20 spin-polarized electrons on Haldane's sphere at 2l = 36 with Coulomb repulsion in the n = 1 level

N = 20 spin-polarized electrons share the 37 orbitals of one Landau level on a sphere, a finite shell with l = 18. That is one flux quantum below the value 2l = 2 N − 3 of the Moore–Read ν = 1/2 state. With n_m the number of pairs of angular momentum 2l − m (m odd), and Haldane's pseudopotentials V_m as coefficients,
H = 0.4473 n₁ + 0.3464 n₃ + 0.2587 n₅ + 0.2188 n₇ + 0.1947 n₉ + 0.1782 n₁₁ + 0.1663 n₁₃ + 0.1572 n₁₅ + 0.1501 n₁₇ + 0.1444 n₁₉ + 0.1399 n₂₁ + 0.1363 n₂₃ + 0.1333 n₂₅ + 0.131 n₂₇ + 0.1292 n₂₉ + 0.1279 n₃₁ + 0.127 n₃₃ + 0.1265 n₃₅.
These are the rounded values for 1/r (in units of e²/εℓ) in the n = 1 Landau level, with r the chord in magnetic lengths ℓ and radius √17. There is no neutralizing background. Bound the ground-state energy E.

Bounds are rounded outwards (lower ones down, upper ones up), and the certificate's constant down. Gaps come from the printed numbers.

The 18 numbers n_m ≥ 0 sum to 190. Spread evenly over the pair states they give 42.120, the mean energy of all 1.6×10¹⁰ states. The occupations 1100000011111111111000000000111111100 of the L_z orbitals give E ≤ 40.877. An unrestricted determinant (0.8 s) gives E ≤ 40.811. Gaps to the best upper bound are given as shares of the 1.309 gained below that mean.

Minimizing ⟨H⟩ over mean n_m, under conditions that every state obeys, bounds E from below. The rank-k density multipole has the square G_k = 20 + 2 Σ R_k(m) n_m ≥ 0, where the 6j symbol in R_k(m) = 37(−1)^m{18 18 36−m; 18 18 k} makes it a polynomial in x = (36 − m)(37 − m)/684 − 1: R₁ = x, R₂ = (684 x² + x − 228)/455. The 17 holes form h_m = n_m − (3/37) w_m ≥ 0 pairs in a channel of w_m states, so n₁ ≥ 213/37, n₃ ≥ 201/37, n₅ ≥ 189/37 and so on.
With G₁ alone, the minimum 33.811 has n₁₁ ≈ 186.12 and n₁₃ = 190/49, where R₁ ≈ −0.050, −0.193 and G₁ = 0. Dually, with rounded multipliers, every V_m ≥ 0.1823 + 0.0831 R₁, and Σ R_k n_m ≥ −10, so E ≥ 190·0.1823 − 10·0.0831 ≥ 33.806.
With G₁ and G₂ alone, the minimum 36.951 has n₇ ≈ 131.61, n₉ ≈ 11.27 and n₃₅ ≈ 47.11, where R₂ ≈ −0.389, −0.484, 0.991 and G₁ = G₂ = 0. Dually, again with rounded multipliers, every V_m ≥ 0.2030 + 0.1199 R₁ + 0.0434 R₂, so E ≥ 190·0.2030 − 10·0.1633 ≥ 36.937.
With G₁, …, G₃ alone, the minimum 39.282 has n₁ ≈ 4.57, n₅ ≈ 93.70, n₁₉ ≈ 36.18 and n₂₁ ≈ 55.54, where R₃ ≈ 0.241, −0.450, 0.409, 0.293 and G₁ = G₂ = G₃ = 0.
With G₁, …, G₄ alone, the minimum 39.968 has n₁ ≈ 12.80, n₅ ≈ 72.75, n₁₅ ≈ 24.56, n₁₇ ≈ 61.69 and n₃₅ ≈ 18.20, where R₄ ≈ −0.065, −0.218, 0.035, −0.191, 0.971 and G₁ = G₂ = G₃ = G₄ = 0.
Each row gives the bound, and the multipole that its minimum violates most, both from unrounded n_m.
conditions | E ≥ | gap | worst multipole | time
G_k, k ≤ 1 | 33.811 | 535% | G₂ = −169 | 1 ms
G_k, k ≤ 2 | 36.951 | 295% | G₃ = −172 | 2 ms
G_k, k ≤ 3 | 39.282 | 117% | G₄ = −96 | 3 ms
G_k, k ≤ 4 | 39.968 | 64% | G₁₇ = −53 | 3 ms
G_k, k ≤ 5 | 40.042 | 59% | G₈ = −74 | 4 ms
G_k, k ≤ 6 | 40.042 | 59% | G₈ = −74 | 5 ms
G_k, k ≤ 8 | 40.049 | 58% | G₉ = −62 | 6 ms
G_k, k ≤ 10 | 40.149 | 51% | G₁₁ = −28 | 9 ms
G_k, k ≤ 12 | 40.172 | 49% | G₁₇ = −21 | 10 ms
G_k, k ≤ 16 | 40.178 | 48% | G₁₇ = −39 | 30 ms
G_k, k ≤ 20 | 40.192 | 47% | G₂₄ = −22 | 40 ms
G_k, k ≤ 28 | 40.193 | 47% | G₃₄ = −2.0 | 80 ms
G_k, k ≤ 36 | 40.195 | 47% | all ≥ 0 | 50 ms
all G_k, holes | 40.218 | 45% | all ≥ 0 | 80 ms
Onsager's choice, subtracting the potential's own multipole expansion, gives 38.567 (gap 171%).

A rounded certificate for the full linear program subtracts
0.08848 G₁ + 0.05483 G₂ + 0.02558 G₃ + 0.00705 G₄ + 0.00213 G₇ + 0.00317 G₈ + 0.00245 G₉ + 0.00106 G₁₀ + 0.00012 G₁₅ + 0.00112 G₁₆ + 0.00194 G₁₇ + 0.00184 G₁₈ + 0.00098 G₁₉ + 0.00019 G₂₃ + 0.00674 h₃ + 0.00037 h₁₃ + 0.00071 h₃₁
from H, leaving the constant −3.780143 and pair energies ≥ 0.231565. So E ≥ 190·0.231565 − 3.780143 ≥ 40.217. The best trial state's excess of 0.594 over that sits, by unrounded values, in G₂ (22%), G₃ (18%), G₁ (13%), h₃ (12%), G₄ (9%) and G₈ (5%), with the other 21% in smaller terms. The unrounded certificate, which isn't printed, proves the stronger 40.218.

For cubic O, O†O + OO† has no three-body part, so it constrains the n_m too. Its positivity for O = a†a†a† (T1: 49 blocks up to 6×6, 0.1 s) gives 40.360 (gap 34%). Adding O = a†a†a (T2: 53 blocks up to 18×18, 0.5 s) gives 40.490 (gap 25%). In all, 40.490 ≤ E ≤ 40.811, with the lower bound from the run with T2, whose own certificate isn't printed.

The mean n_m for m ≤ 19 at each optimum, and the structure factor from all the unrounded n_m (uncertified):
m | x | spread evenly | linear program | + T1, T2 | best trial
1 | 0.84 | 20.26 | 15.57 | 15.41 | 16.19
3 | 0.64 | 19.11 | 5.43 | 12.78 | 16.09
5 | 0.45 | 17.97 | 41.74 | 26.18 | 19.96
7 | 0.27 | 16.83 | 13.50 | 20.45 | 20.73
9 | 0.11 | 15.69 | 17.54 | 16.55 | 18.01
11 | −0.05 | 14.55 | 10.62 | 13.31 | 14.05
13 | −0.19 | 13.41 | 3.81 | 11.00 | 11.67
15 | −0.32 | 12.27 | 15.06 | 10.35 | 10.53
17 | −0.44 | 11.13 | 11.37 | 10.78 | 10.19
19 | −0.55 | 9.98 | 18.20 | 10.98 | 10.18
G_k/20 for k = 1, …, 12, linear program: 0, 0, 0, 0, 1.39, 2.14, 0, 0, 0, 0, 0.54, 1.90.
+ T1, T2: 0.00, 0.03, 0.09, 0.24, 1.51, 0.83, 0.46, 0.33, 0.33, 0.50, 0.73, 0.88.
Best trial: 0.04, 0.12, 0.20, 0.37, 1.33, 0.45, 0.48, 0.49, 0.57, 0.61, 0.59, 0.59.

Adding ⟨H⟩ ≤ 40.811 and extremizing each quantity proves that every ground state has 9.54 ≤ ⟨n₁⟩ ≤ 20.16, 9.77 ≤ ⟨n₃⟩ ≤ 30.52, 0.96 ≤ ⟨G₅⟩ ≤ 38.66 and G₁ ≤ 3.67. As L(L + 1) = 342 G₁, its angular momentum is L ≤ 34, out of a possible 170.